Anderson's cluster bound for the five-state quantum Potts model on the infinite body-centred cubic lattice

Each site is bonded to its eight nearest neighbours. Each site has one of five colours. A bond with equal colours has energy J, and each change of one site's colour has amplitude −h. Enclose the ground-state energy per site, e₀, for
  (a) J = −5; h = 2
  (b) J = −5; h = 10
  (c) J = −5; h = 12

Bounds are rounded outwards (lower ones down, upper ones up). Percentages come from the rounded numbers as printed.

(a) The lattice contains a square, with bonds 1–2, 1–4, 2–3, 3–4. Let K be the same model on this cluster, with J = −10; h = 1. Its couplings total ΣJ = −40, Σh = 4, which is what H has for 2 sites, counting half of each bond at a site. The lattice's symmetries reach every site and every bond, so all copies of K add up to a multiple of H. Hence e₀ is at least K's lowest level divided by that number of sites.

No off-diagonal element is positive, so by Perron–Frobenius some ground state is nonnegative and has every symmetry. Up to the site permutations (1 2 3 4) and (1 3), and renaming the colours, the amplitudes (with their weights) are ψ₁ on AAAA (5), ψ₂ on AAAB (80), ψ₃ on AABB (40), ψ₄ on AABC (240), ψ₅ on ABAB (20), ψ₆ on ABAC (120), ψ₇ on ABCD (120). The weight w counts the configurations that share an amplitude. K is symmetric for the squared norm Σ wψ², and ⟨K⟩ = Σ wψ(Kψ)/Σ wψ². On the amplitudes, K acts as
  (Kψ)₁ = −40ψ₁ − 16ψ₂
  (Kψ)₂ = −ψ₁ − 23ψ₂ − 2ψ₃ − 6ψ₄ − ψ₅ − 3ψ₆
  (Kψ)₃ = −4ψ₂ − 20ψ₃ − 12ψ₄
  (Kψ)₄ = −2ψ₂ − 2ψ₃ − 16ψ₄ − 2ψ₆ − 4ψ₇
  (Kψ)₅ = −4ψ₂ − 12ψ₆
  (Kψ)₆ = −2ψ₂ − 4ψ₄ − 2ψ₅ − 4ψ₆ − 4ψ₇
  (Kψ)₇ = −8ψ₄ − 4ψ₆ − 4ψ₇
For any positive ψ, the lowest level is a weighted average of the entry-by-entry ratios Kψ/ψ, as the overlap of ψ with that nonnegative ground state shows. So the least ratio is a lower bound (Barta). ψ = (94, 6, 2, 1, 1, 1, 1) gives Kψ = (−3856, −246, −76, −38, −36, −26, −16), so e₀ ≥ (−1928/47)/2 = −964/47 ≥ −20.5107.

For an upper bound, give every site the unnormalized amplitudes (9, 1, 1, 1, 1). Two colours agree with probability 1313/1445, and the operator that sums all changes of a site's colour has the mean 84/85. With 4 bonds per site, e₀ ≤ −20·(1313/1445) − 2·(84/85) ≤ −20.1494.

Hence −20.5107 ≤ e₀ ≤ −20.1494, a gap of 2.2% of the trial energy's depth below the spectrum's mean (at −4).

(b) The lattice contains a square, with bonds 1–2, 1–4, 2–3, 3–4. Let K be the same model on this cluster, with J = −10; h = 5. Its couplings total ΣJ = −40, Σh = 20, which is what H has for 2 sites.

Now
  (Kψ)₁ = −40ψ₁ − 80ψ₂
  (Kψ)₂ = −5ψ₁ − 35ψ₂ − 10ψ₃ − 30ψ₄ − 5ψ₅ − 15ψ₆
  (Kψ)₃ = −20ψ₂ − 20ψ₃ − 60ψ₄
  (Kψ)₄ = −10ψ₂ − 10ψ₃ − 40ψ₄ − 10ψ₆ − 20ψ₇
  (Kψ)₅ = −20ψ₂ − 60ψ₆
  (Kψ)₆ = −10ψ₂ − 20ψ₄ − 10ψ₅ − 20ψ₆ − 20ψ₇
  (Kψ)₇ = −40ψ₄ − 20ψ₆ − 20ψ₇
ψ = (99, 61, 59, 48, 41, 40, 39) gives Kψ = (−8840, −5465, −5280, −4300, −3620, −3560, −3500), so e₀ ≥ (−3500/39)/2 = −1750/39 ≥ −44.8718.

For an upper bound, give every site the unnormalized amplitudes (1, 1, 1, 1, 1). Two colours agree with probability 1/5, and the operator that sums all changes of a site's colour has the mean 4. With 4 bonds per site, e₀ ≤ −20·(1/5) − 10·4 = −44.

Hence −44.8718 ≤ e₀ ≤ −44, a gap of 2.2% of the trial energy's depth below the spectrum's mean (at −4).

(c) The lattice contains a square, with bonds 1–2, 1–4, 2–3, 3–4. Let K be the same model on this cluster, with J = −5; h = 3. Its couplings total ΣJ = −20, Σh = 12, which is what H has for 1 site.

Now
  (Kψ)₁ = −20ψ₁ − 48ψ₂
  (Kψ)₂ = −3ψ₁ − 19ψ₂ − 6ψ₃ − 18ψ₄ − 3ψ₅ − 9ψ₆
  (Kψ)₃ = −12ψ₂ − 10ψ₃ − 36ψ₄
  (Kψ)₄ = −6ψ₂ − 6ψ₃ − 23ψ₄ − 6ψ₆ − 12ψ₇
  (Kψ)₅ = −12ψ₂ − 36ψ₆
  (Kψ)₆ = −6ψ₂ − 12ψ₄ − 6ψ₅ − 12ψ₆ − 12ψ₇
  (Kψ)₇ = −24ψ₄ − 12ψ₆ − 12ψ₇
ψ = (85, 58, 57, 48, 42, 41, 41) gives Kψ = (−4484, −3058, −2994, −2532, −2172, −2160, −2136), so e₀ ≥ (−4484/85)/1 = −4484/85 ≥ −52.7530.

For an upper bound, give every site the unnormalized amplitudes (1, 1, 1, 1, 1). Two colours agree with probability 1/5, and the operator that sums all changes of a site's colour has the mean 4. With 4 bonds per site, e₀ ≤ −20·(1/5) − 12·4 = −52.

Hence −52.7530 ≤ e₀ ≤ −52, a gap of 1.6% of the trial energy's depth below the spectrum's mean (at −4).